Closed-form bounds for a benzenoid C₃₃H₁₉ radical of eight rings in the Hubbard model

The molecule is C₃₃H₁₉, with the SMILES [CH]1C=C2C(=CC3=CC4=CC=CC=C4C4=C3C2=CC=C4)C2=C3C=CC4=CC=CC=C4C3=CC=C12. Its 33 carbons, numbered in that order, have one π orbital each, and the 40 bonds are 1–2–…–19, 20–21–…–33, 1–33, 3–16, 4–20, 6–15, 8–13, 14–19, 20–33, 21–30 and 24–29. The Hamiltonian is H = −t Σ hᵢⱼ + U Σ nᵢ↑nᵢ↓, where hᵢⱼ = Σσ (c†ᵢσ cⱼσ + h.c.) hops along a bond. Here t = 1 and U = 1, so energies are in units of t.

We bracket E₀, the lowest energy of this finite lattice model with 33 π electrons, from the bond graph and its spectrum. Working figures are rounded, while bounds come from interval arithmetic.

Bounds are rounded outwards (lower ones down, upper ones up), and working figures to the nearest. Gaps and percentages come from the printed bounds.

The graph is bipartite, with the 17 atoms 1, 3, 5, 7, 9, 11, 13, 15, 17, 19, 20, 22, 24, 26, 28, 30 and 32 on one sublattice and 16 on the other, so by Lieb's theorem the ground state has spin 1/2. Its adjacency matrix A has one zero eigenvalue, and the others are ±x, where y = x² solves y¹⁶ − 40y¹⁵ + 719y¹⁴ − … + 7524 = 0. So x = 2.6104, 2.4651, 2.2382, 2.0202, 1.7677, 1.6935, 1.5558, 1.4142, 1.3123, 1.2110, 1.1327, 1, 0.9056, 0.7320, 0.6881 and 0.5512. Dropping the repulsion gives E₀ ≥ −2Σx ≥ −46.597.

Langer and Mattis's bound splits H − 8.25 by spin, into two copies of Tσ + 0.25Σsᵢ(nᵢσ − ½), where Tσ is one spin's hopping and sᵢ = 2nᵢ,−σ − 1 = ±1 is conserved. With s the diagonal matrix of those signs, each is at least −½tr√(A² + 0.0625 − 0.25(As + sA)). Changing sign on one sublattice reverses only the last term, so by concavity it can be dropped:
E₀ ≥ 8.25 − tr√(A² + 0.0625) ≈ 8.25 − 2(2.6223 + 2.4777 + 2.2521 + 2.0356 + 1.7853 + 1.7119 + 1.5758 + 1.4361 + 1.3359 + 1.2365 + 1.1600 + 1.0308 + 0.9395 + 0.7735 + 0.7321 + 0.6052) − 0.25 = −39.4206, and the certified bound is E₀ ≥ −39.421.

Counting closed walks avoids the eigenvalues. From tr A² = 80, Jensen's inequality gives E₀ ≥ 8.25 − 33√(80/33 + 0.0625) ≥ −43.790. The graph has 40 bonds, 61 two-bond paths, 95 three-bond paths, 14 three-armed stars and eight 6-cycles, so tr A⁴ = 2×40 + 4×61 = 324 and tr A⁶ = 2×40 + 12×61 + 6×95 + 12×14 + 12×8 = 1646. The Gauss rule with these moments of y = x² has nodes at the roots of 2146y² − 14199y + 13352, 1.1351 and 5.4814, with weights 23.2119 and 9.7881. It can only overestimate √(y + 0.0625), whose fourth derivative is negative, so E₀ ≥ −40.199, which recovers 82% of the 4.369 that Jensen lost.

For upper bounds, let the two spins fill the negative levels of −A with opposite staggered potentials ±Δ. At Δ = 0.05, with ω = √(x² + Δ²), each eigenvalue ±x contributes −x²/ω to the hopping energy and Δ/ω to the total staggered moment.

x | eigenvalues | ω | x²/ω | Δ/ω
2.6104 | 2 | 2.6109 | 2.6099 | 0.0192
2.4651 | 2 | 2.4656 | 2.4646 | 0.0203
2.2382 | 2 | 2.2388 | 2.2376 | 0.0223
2.0202 | 2 | 2.0208 | 2.0196 | 0.0247
1.7677 | 2 | 1.7684 | 1.7670 | 0.0283
1.6935 | 2 | 1.6942 | 1.6928 | 0.0295
1.5558 | 2 | 1.5566 | 1.5550 | 0.0321
1.4142 | 2 | 1.4151 | 1.4133 | 0.0353
1.3123 | 2 | 1.3133 | 1.3113 | 0.0381
1.2110 | 2 | 1.2120 | 1.2100 | 0.0413
1.1327 | 2 | 1.1338 | 1.1316 | 0.0441
1.0000 | 2 | 1.0012 | 0.9988 | 0.0499
0.9056 | 2 | 0.9070 | 0.9042 | 0.0551
0.7320 | 2 | 0.7337 | 0.7303 | 0.0681
0.6881 | 2 | 0.6899 | 0.6863 | 0.0725
0.5512 | 2 | 0.5535 | 0.5489 | 0.0903
0.0000 | 1 | 0.0500 | 0.0000 | 1.0000

The hopping energy is −46.5624, and the moment per atom is m = 0.07098. Each atom's double occupancy is (1 − mᵢ²)/4, and uneven moments only lower the total, so this spin-density wave's repulsion is at most 8.25(1 − m²) ≈ 8.2084, and E₀ ≤ −38.354. A self-consistent unrestricted determinant reaches −38.389, with |n↑ − n↓| = 0.30 (7), 0.27 (5), 0.10 (1, 3), 0.09 (17, 19), 0.08 (9), 0.07 (11, 13), 0.04 (6, 20), 0.03 (2, 4, 8), 0.02 (10, 12, 14, 16, 18, 30, 32), 0.01 (15, 21, 22, 23, 31, 33), 0.005 (24, 28), 0.004 (26), 0.003 (25) and 0.002 (27, 29) on the atoms in brackets.

A product of singlets puts the six-electron ground state on the hexagons {1, 2, 3, 4, 20, 33}, {8, 9, 10, 11, 12, 13}, {14, 15, 16, 17, 18, 19} and {21, 22, 23, 24, 29, 30} (at most −6.6011 each) and the two-electron one on 6–7, 25–26, 27–28 and 31–32 (0.5 − √4.25 = −1.5616 each), and leaves one electron on atom 5. The other 12 bonds average to zero, so E₀ ≤ −32.650.

With the unrestricted determinant, −39.421 ≤ E₀ ≤ −38.389, a gap of 2.7% of that state's binding energy from separate atoms. The ground state is also a trial state at any other U′, with energy E₀ + (U′ − 1)D, where D = Σ⟨nᵢ↑nᵢ↓⟩. Langer and Mattis's bound is −46.597 at U′ = 0 and −31.368 at U′ = 2.5, so (−31.368 + 38.389)/1.5 ≤ D ≤ (−38.389 + 46.597)/1. The mean double occupancy D/33 therefore lies between 0.141 and 0.249.